Magnetization steps of spins 1 on a gyroelongated triangular pyramid

All 7 sites have spin s = 1. H = Σ J Sᵢ·Sⱼ over 15 bonds:
J = 1 on 1–2, 1–3, 1–4, 1–5, 1–7, 2–3, 2–5, 2–6, 2–7, 3–4, 3–6, 3–7, 4–5, 4–6, 5–6
Bound the lowest energy E(S) of each total spin. With M the total Sᶻ, which M are provably the ground state's in H − hM?

Bounds on E(S) are rounded outwards (lower ones down, upper ones up), and the largest ε is rounded up. Gaps, steps and percentages come from the printed numbers.

The polarized state has E(7) = 15×1 = 15. A magnon Σ uᵢS⁻ᵢ lowers this by ε if εuᵢ = Σⱼ J sⱼ(uᵢ − uⱼ). Here Σⱼ J sⱼ is 5 on {1,2,3}, 4 on {4,5,6} and 3 on {7}, which leads to ε(ε² − 8ε + 14)(ε² − 11ε + 29)² = 0. The largest ε is the top root of ε² − 11ε + 29, just under 6.6181 (2-fold). With each spin split into 2s spins 1/2, magnons are bosons whose hard cores and SᶻSᶻ repulsion (J > 0) only raise the energy, so E(7 − k) ≥ 15 − 6.6181k, and ε is the saturation field.

For S = 1, split H − 2M into solvable pieces, whose minima add up to a lower bound. S(A) sums the spins on the sites A. M′ is a piece's own M:
  0.5 S(1,4,5)² − M′ is least at spin 0: 0.5×0 − 1×0 = 0; likewise S(2,5,6)² and S(3,4,6)²
  0.5 S(1,2,3,7)² − M′ is least at spin 0: 0.5×0 − 1×0 = 0
The pieces' fields total 2×1 = 2 on 1…6; 1 on 7. The field missing on single spins costs at most 1×1 = 1. Subtract the squares' s(s+1) terms, 13. The sum is −1 − 13 = −14, so at M = S, E(S) ≥ −14 + 2S.

A moment bound minimizes ⟨H⟩ requiring only ⟨O†O⟩ ≥ 0 for spin polynomials O of a given degree (at degree 3, scalars and vectors on connected sites), and that S² acts as S(S+1) in the moments used. From degree 2 it also uses two facts about a sector's lowest state: ⟨[H, Sᵢ·Sⱼ×Sₖ]⟩ = 0, and ⟨[O, [H, O]]⟩ ≥ 0 for O = Σ c Sᵢ·Sⱼ. At S = 1 the sizes are 6 (<0.1 s), 56 (<0.1 s) and 296 (0.3 s) moments. Certified bounds on E(S), with the pieces retuned for each S:
S | multiplets | magnons ≥ | pieces ≥ | degree 1 ≥ | degree 2 ≥ | degree 3 ≥ | trial ≤
6 | 6 | 8.381 | 8.000 | 3.945 | 8.352 | 8.381 | 8.382
5 | 21 | 1.763 | 2.000 | −1.443 | 2.718 | 2.781 | 2.784
4 | 49 | −4.855 | −3.000 | −5.810 | −1.898 | −1.804 | −1.799
3 | 84 | −11.473 | −7.000 | −9.154 | −5.490 | −5.370 | −5.345
2 | 105 | −18.091 | −10.000 | −11.471 | −8.054 | −7.915 | −7.868
1 | 91 | −24.709 | −12.000 | −12.751 | −9.587 | −9.424 | −9.399
0 | 36 | −31.327 | −13.000 | −12.728 | −9.917 | −9.747 | −9.646
At S = 0 the degree 3 minimization didn't converge, so that bound holds but may be needlessly low.

Relative to the spectrum's width, about 15 + 9.646 = 24.646, the worst gaps to the trial energies are 88% for magnons (at S = 0), 14% for pieces (at S = 0), 18% for degree 1 (at S = 6), 1.1% for degree 2 (at S = 0) and 0.41% for degree 3 (at S = 0).

M = S is lowest wherever its trial energy − hS is below the lower bound − hS′ of every other spin S′. That proves these steps below saturation:
  M = 0 between h = 0 and −9.424 + 9.646 = 0.222
  M = 1 between h = −9.399 + 9.747 = 0.348 and −7.915 + 9.399 = 1.484
  M = 2 between h = −7.868 + 9.424 = 1.556 and −5.37 + 7.868 = 2.498
  M = 3 between h = −5.345 + 7.915 = 2.57 and −1.804 + 5.345 = 3.541
  M = 4 between h = −1.799 + 5.37 = 3.571 and 2.781 + 1.799 = 4.58
  M = 5 between h = 2.784 + 1.804 = 4.588 and 8.381 − 2.784 = 5.597
  M = 6 between h = 8.382 − 2.781 = 5.601 and 15 − 8.382 = 6.618
The widest of these, at 1/7 of the full M, spans 17% of the saturation field.